The spectral gap from a supersymmetric partner

(a) On the line let W = x³ − 3x²/2 + x and H₋ = −d²/dx² + W² − W′. Its gap Δ is the slowest relaxation rate of the diffusion dX = −2W(X)dt + √2·dB. Bound Δ.
(b) As in (a), with W = x³ − 3x²/2 + 3x/2.
(c) As in (a), with W = x³ − 3x²/2 + 2x.

Bounds are rounded outwards (lower ones down, upper ones up). Percentages come from the rounded numbers as printed.

(a) With Q = d/dx + W, H₋ = Q†Q annihilates the normalizable exp(−∫W). QQ† has the same spectrum without that zero, so Δ is the lowest level of H = QQ† = −d²/dx² + V, with V = W² + W′. Here V = x⁶ − 3x⁵ + 17x⁴/4 − 3x³ + 4x² − 3x + 1.

As H = H₋ + 2W′ and
  2W′ − 1/2 = 6x² − 6x + 3/2 = 6(x − 1/2)² ≥ 0
the Bakry–Émery bound is Δ ≥ 1/2 = 0.5.

For real w(x), integrating ‖ψ′ + wψ‖² by parts gives H = A†A + U, with A = d/dx + w and U = V + w′ − w². As A†A ≥ 0, Δ ≥ inf U, and a number lies under U if the difference can be written with no negative term.

With w = ax², U = x⁶ − 3x⁵ + (17/4 − a²)x⁴ − 3x³ + 4x² + (2a − 3)x + 1, and inf U is largest near a = 1.25. For w = x²,
  w′ = 2x and w² = x⁴
  U = x⁶ − 3x⁵ + 13x⁴/4 − 3x³ + 4x² − x + 1
  U − 5/6 = x⁶ − 3x⁵ + 13x⁴/4 − 3x³ + 4x² − x + 1/6 = (3/2)(x − 1/3)² + x²(x − 3/2)²(x² + 1) + x²/4 ≥ 0
so Δ ≥ 5/6 > 0.833.

With w = bx + a, U = x⁶ − 3x⁵ + 17x⁴/4 − 3x³ + (4 − b²)x² − (2ab + 3)x − a² + b + 1, and inf U is largest near a = −0.867 and b = 1.87. For w = 19x/10 − 13/15,
  w′ = 19/10 and w² = 361x²/100 − 247x/75 + 169/225
  U = x⁶ − 3x⁵ + 17x⁴/4 − 3x³ + 39x²/100 + 22x/75 + 967/450
  U − 33/16 = (x − 1)²[x²(x − 1/2)² + (x + 1/4)² + 53/5680] + (121/1775)(x − 61/132)² ≥ 0
so Δ ≥ 33/16 > 2.062.

No orthogonality is needed for an upper bound on the partner. Take ψ = φ = e^(−5(x − 1/2)²/4), so that ψ′/φ = 5/4 − 5x/2. Averaging over the normalized φ², x is Gaussian with mean 1/2 and variance 1/5, so ⟨x⟩ = 1/2, ⟨x²⟩ = 9/20, ⟨x³⟩ = 17/40, ⟨x⁴⟩ = 193/400, ⟨x⁵⟩ = 93/160 and ⟨x⁶⟩ = 1237/1600. Then
  kinetic = ⟨25x²/4 − 25x/4 + 25/16⟩ = 45/16 − 25/8 + 25/16 = 5/4
  potential = ⟨x⁶ − 3x⁵ + 17x⁴/4 − 3x³ + 4x² − 3x + 1⟩ = 1237/1600 − 279/160 + 3281/1600 − 51/40 + 9/5 − 3/2 + 1 = 221/200
and Δ ≤ 5/4 + 221/200 = 471/200 = 2.355.

So 2.062 ≤ Δ ≤ 2.355, a gap of 13% of Δ itself. Numerically (uncertified) Δ ≈ 2.3216. On the same scale the lower bounds 0.500, 0.833 and 2.062 miss it by 78%, 64% and 11%, and the upper by 1.4%.

(b) Here V = x⁶ − 3x⁵ + 21x⁴/4 − 9x³/2 + 21x²/4 − 3x + 3/2.

As H = H₋ + 2W′ and
  2W′ − 3/2 = 6x² − 6x + 3/2 = 6(x − 1/2)² ≥ 0
the Bakry–Émery bound is Δ ≥ 3/2 = 1.5.

With w = ax, U = x⁶ − 3x⁵ + 21x⁴/4 − 9x³/2 + (21/4 − a²)x² − 3x + a + 3/2, and inf U is largest near a = 1.20. For w = x,
  w′ = 1 and w² = x²
  U = x⁶ − 3x⁵ + 21x⁴/4 − 9x³/2 + 17x²/4 − 3x + 5/2
  U − 8/5 = x⁴(x − 3/2)² + 3x²(x − 3/4)² + (5/2)(x − 3/5)² + x²/16 ≥ 0
so Δ ≥ 8/5 = 1.6.

With w = bx + a, U = x⁶ − 3x⁵ + 21x⁴/4 − 9x³/2 + (21/4 − b²)x² − (2ab + 3)x − a² + b + 3/2, and inf U is largest near a = −0.804 and b = 2.08. For w = 13x/6 − 5/6,
  w′ = 13/6 and w² = 169x²/36 − 65x/18 + 25/36
  U = x⁶ − 3x⁵ + 21x⁴/4 − 9x³/2 + 5x²/9 + 11x/18 + 107/36
  U − 23/8 = (x + 1/6)²[(x² − 5x/3 + 2/3)² + (20/9)(x − 29/30)² + 1/4320] + (1/32)(x − 125/162)² + 901/104976 ≥ 0
so Δ ≥ 23/8 > 2.87.

Take ψ = φ = e^(−5(x − 2/5)²/4), so that ψ′/φ = 1 − 5x/2. Averaging over the normalized φ², x is Gaussian with mean 2/5 and variance 1/5, so ⟨x⟩ = 2/5, ⟨x²⟩ = 9/25, ⟨x³⟩ = 38/125, ⟨x⁴⟩ = 211/625, ⟨x⁵⟩ = 1182/3125 and ⟨x⁶⟩ = 7639/15625. Then
  kinetic = ⟨25x²/4 − 5x + 1⟩ = 9/4 − 2 + 1 = 5/4
  potential = ⟨x⁶ − 3x⁵ + 21x⁴/4 − 9x³/2 + 21x²/4 − 3x + 3/2⟩ = 7639/15625 − 3546/3125 + 4431/2500 − 171/125 + 189/100 − 6/5 + 3/2 = 60893/31250
and Δ ≤ 5/4 + 60893/31250 < 3.20.

So 2.87 ≤ Δ ≤ 3.20, a gap of 10% of Δ itself. Numerically (uncertified) Δ ≈ 3.173. On the same scale the lower bounds 1.50, 1.60 and 2.87 miss it by 53%, 50% and 9.5%, and the upper by 0.85%.

(c) Here V = x⁶ − 3x⁵ + 25x⁴/4 − 6x³ + 7x² − 3x + 2.

As H = H₋ + 2W′ and
  2W′ − 5/2 = 6x² − 6x + 3/2 = 6(x − 1/2)² ≥ 0
the Bakry–Émery bound is Δ ≥ 5/2 = 2.5.

With w = ax, U = x⁶ − 3x⁵ + 25x⁴/4 − 6x³ + (7 − a²)x² − 3x + a + 2, and inf U is largest near a = 1.50. For w = 3x/2,
  w′ = 3/2 and w² = 9x²/4
  U = x⁶ − 3x⁵ + 25x⁴/4 − 6x³ + 19x²/4 − 3x + 7/2
  U − 13/5 = x⁴(x − 3/2)² + 4x²(x − 3/4)² + (5/2)(x − 3/5)² ≥ 0
so Δ ≥ 13/5 = 2.6.

With w = bx + a, U = x⁶ − 3x⁵ + 25x⁴/4 − 6x³ + (7 − b²)x² − (2ab + 3)x − a² + b + 2, and inf U is largest near a = −0.716 and b = 2.36. For w = 9x/4 − 2/3,
  w′ = 9/4 and w² = 81x²/16 − 3x + 4/9
  U = x⁶ − 3x⁵ + 25x⁴/4 − 6x³ + 31x²/16 + 137/36
  U − 137/36 = x⁶ − 3x⁵ + 25x⁴/4 − 6x³ + 31x²/16 = x²(x² − 3x/2 + 1/2)² + 3x²(x − 3/4)² ≥ 0
so Δ ≥ 137/36 > 3.805.

Take ψ = φ = e^(−3(x − 1/3)²/2), so that ψ′/φ = 1 − 3x. Averaging over the normalized φ², x is Gaussian with mean 1/3 and variance 1/6, so ⟨x⟩ = 1/3, ⟨x²⟩ = 5/18, ⟨x³⟩ = 11/54, ⟨x⁴⟩ = 67/324, ⟨x⁵⟩ = 199/972 and ⟨x⁶⟩ = 1403/5832. Then
  kinetic = ⟨9x² − 6x + 1⟩ = 5/2 − 2 + 1 = 3/2
  potential = ⟨x⁶ − 3x⁵ + 25x⁴/4 − 6x³ + 7x² − 3x + 2⟩ = 1403/5832 − 199/324 + 1675/1296 − 11/9 + 35/18 − 1 + 2 = 30805/11664
and Δ ≤ 3/2 + 30805/11664 = 48301/11664 < 4.142.

So 3.805 ≤ Δ ≤ 4.142, a gap of 8.2% of Δ itself. Numerically (uncertified) Δ ≈ 4.1177. On the same scale the lower bounds 2.500, 2.600 and 3.805 miss it by 39%, 37% and 7.6%, and the upper by 0.59%.